Finite-size gap criteria for a 4-state chain with a matrix-product ground state

On an infinite chain with the states |0⟩, |1⟩, |2⟩, |3⟩, Ω has amplitudes ⋯A(s₁)A(s₂)⋯, where
A(0) = [[1,0], [−1,0]]
A(1) = [[1,0], [0,−1]]
A(2) = [[0,0], [0,1]]
A(3) = [[1,1], [1,0]]
In H = Σhᵢ, each h projects 2 adjacent sites on the kernel of their density matrix in Ω. Bound the bulk gap Δ.

All bounds are rounded outwards (lower ones down, upper ones up). The percentage width comes from the printed bounds, as does the percentage after “at least”, which is rounded down.

The entries of A(s₁)A(s₂) give the 2-site states that occur in Ω:
(1,1): |00⟩ + |01⟩ + |03⟩ + |10⟩ + |11⟩ + |13⟩ + |31⟩ + 2|33⟩
(1,2): |03⟩ + |13⟩ − |31⟩ + |32⟩ + |33⟩
(2,1): −|00⟩ − |01⟩ − |03⟩ + |10⟩ − |13⟩ − |20⟩ + |23⟩ + |30⟩ + |31⟩ + |33⟩
(2,2): −|03⟩ + |11⟩ − |12⟩ − |21⟩ + |22⟩ + |33⟩
They span 4 of 16 dimensions. Products of length 1 span all 2×2 matrices and 2 sites have exactly 4 zero-energy states. So on any longer stretch those differ only by their end indices, and Ω is the infinite chain's only one. The range of h is the orthogonal complement, spanned by these orthogonal vectors (squared norms in brackets):
φ₁ = |02⟩ (1)
φ₂ = |00⟩ − |01⟩ (2); φ₃ = |12⟩ − |21⟩ (2); φ₄ = |20⟩ + |23⟩ (2); φ₅ = |03⟩ − |13⟩ + |22⟩ (3); φ₆ = |10⟩ − |31⟩ − |32⟩ (3); φ₇ = |10⟩ + |11⟩ + |32⟩ − |33⟩ (4); φ₈ = |20⟩ − |23⟩ + 2|30⟩ (6); φ₉ = |00⟩ + |01⟩ − |03⟩ + |10⟩ − 2|11⟩ + |22⟩ + |32⟩ (10); φ₁₀ = |03⟩ − |10⟩ + 5|13⟩ − 3|20⟩ + 4|22⟩ + 3|23⟩ + 3|30⟩ + |31⟩ − 2|32⟩ − 3|33⟩ (84); φ₁₁ = 6|00⟩ + 6|01⟩ − |03⟩ − 4|10⟩ + 3|11⟩ − 5|13⟩ − 5|20⟩ − 4|22⟩ + 5|23⟩ + 5|30⟩ − 5|31⟩ + |32⟩ (240); φ₁₂ = 25|03⟩ + 10|10⟩ − 21|11⟩ − 42|12⟩ − |13⟩ − 5|20⟩ − 42|21⟩ − 26|22⟩ + 5|23⟩ + 5|30⟩ + 11|31⟩ − |32⟩ − 12|33⟩ (5712)

H² is H plus anticommutators, and only those of overlapping terms can be negative. Projectors obey {h₁,h₂} ≥ −c(h₁ + h₂), where c² is the largest eigenvalue x < 1 of h₁h₂. Its distinct blocks with such an x above 0:
On the 64 states connected to |000⟩ h₁ and h₂ have ranks 48 and 48; x = 0.485
So c ≤ 0.697: H² ≥ (1 − 2c)H has coefficient −0.394 and fails.

Finite-size criteria. Let εₘ be the least nonzero level of m consecutive terms. Here ε₄ ≥ 0.2423, so for weights wⱼ the translates of (Σwⱼhⱼ)² sum to at least ε₄(Σwⱼ)²H/4, by Cauchy–Schwarz. That sum counts the products of terms n apart with weight qₙ = Σwⱼwⱼ₊ₙ. Compared with q₁H², it lacks only products of commuting terms, which are ≥ 0, and h² = h bounds its excess.
Knabe's flat weights: w = (1, 1, 1, 1), q = (4, 3, 2, 1), so 3H² + H ≥ (4²/4)·0.2423H, which is empty unless ε₄ > 1/4.
Gosset and Mozgunov's j(m + 1 − j): w = (2, 3, 3, 2), q = (26, 21, 12, 4), so 21H² + 5H ≥ (10²/4)·0.2423H, and Δ ≥ 0.0503.

The transfer map E(X) = ΣA(s)XA(s)ᵀ is [[3,1,1,1], [0,−1,1,0], [0,1,−1,0], [2,0,0,2]] on X₁₁,X₁₂,X₂₁,X₂₂. From (x + 2)x(x − 1)(x − 4) = 0 its top eigenvalue is λ = 4, with left eigenvector L = [[4,1], [1,2]] and right R = diag(1, 1). The next in modulus is −2, so the correlation length is 1.44.

Upper bound. Superpose, with phases zˣ = e^(ikx), the states in which site x has B in place of A, where B(0) = 2e₁₁, B(1) = 2e₁₂ + 3e₂₁, B(2) = −2e₁₂ − 2e₂₁, B(3) = −4e₁₁ + e₂₁ in matrix units eᵢⱼ. A term of H feels only the copies with B under it, and each φ contributes:
φ | N = ⟨φ|BA + zAB⟩ | tr(N†LNR)/‖φ‖²
φ₁ | −2ze₁₂ + 2ze₂₂ | 16
φ₂ | 2ze₁₁ − 2ze₁₂ − 2ze₂₁ + 2ze₂₂ | 16
φ₃ | −2ze₁₂ + (2−z)e₂₁ | 13 − 4 cos k
φ₄ | (−4+z)e₂₁ − 2e₂₂ | 21 − 8 cos k
φ₅ | (−3+3z)e₂₁ − 3e₂₂ | 18 − 12 cos k
φ₆ | (2+z)e₁₁ + 2e₂₁ | 12 + (20/3) cos k
φ₇ | (2+3z)e₁₁ + 2e₁₂ + (5+z)e₂₁ + (−1−2z)e₂₂ | 38 + (51/2) cos k
φ₈ | (−4+4z)e₁₁ + (2+3z)e₂₁ + 2e₂₂ | 85/3 − (56/3) cos k
φ₉ | 6ze₁₁ − 4ze₁₂ + (−3−2z)e₂₁ − 4ze₂₂ | 137/5 − (6/5) cos k
φ₁₀ | (−2−4z)e₁₁ + (6+6z)e₁₂ + (13+12z)e₂₁ + (6+6z)e₂₂ | 27/2 + (278/21) cos k
φ₁₁ | 21ze₁₁ + 6ze₁₂ + (−18+3z)e₂₁ + (−25−24z)e₂₂ | 2407/120 + (47/10) cos k
φ₁₂ | (−8+5z)e₁₁ + (24+66z)e₁₂ + (52+69z)e₂₁ + (−25+24z)e₂₂ | 2803/408 + (5393/1428) cos k
The sum 15651/68 + (681/68) cos k, over λ²tr(LR) = 96, is the energy per site: 2495/1088 at k = π. Less their component −1/2 along Ω, copies 0,1,2,3 sites apart overlap by 21/4, −2, 77/64, −77/128, and the Fourier sum of all overlaps is the squared norm per site, 225/16. So Δ ≤ 0.164. The single mode Σₓe^(ikx)(Oₓ − ⟨O⟩)Ω with O = |3⟩⟨1| and k = π gives 35/68. Optimizing B on 1, 2, 3, 4 sites (12, 48, 192, 768 parameters, 5 s) gives Δ ≤ 0.1580, 0.1549, 0.1548, 0.1548 at k = π.

The lower bounds from each length follow, except Knabe's, which is never positive. A semidefinite program also finds a γ for which H² − γH splits into positive m-term pieces and positive distant products, so Δ ≥ γ.
m | largest matrix | εₘ ≥ | Gosset–Mozgunov | unknowns in the program | γ | seconds
2 | 64 | 0.3033 | none | 67 | 0.0118 | 0.06
3 | 256 | 0.2772 | none | 1830 | 0.1481 | 4
4 | 1024 | 0.2423 | 0.0503 | – | not run | 1

So 0.1481 ≤ Δ ≤ 0.1548, a width of 4.3% of the upper bound. The level ε₄ exceeds Δ by at least 56%.

Multiplying A(1) by t and rebuilding h gives these brackets, from γ on 3 terms and B on 3 sites:
t | correlation length | Δ
1/3 | 0.971 | 0.244 to 0.256
1/2 | 1.05 | 0.231 to 0.240
1 | 1.44 | 0.148 to 0.155
2 | 2.97 | 0.0211 to 0.0363
3 | 5.48 | 0 to 0.00874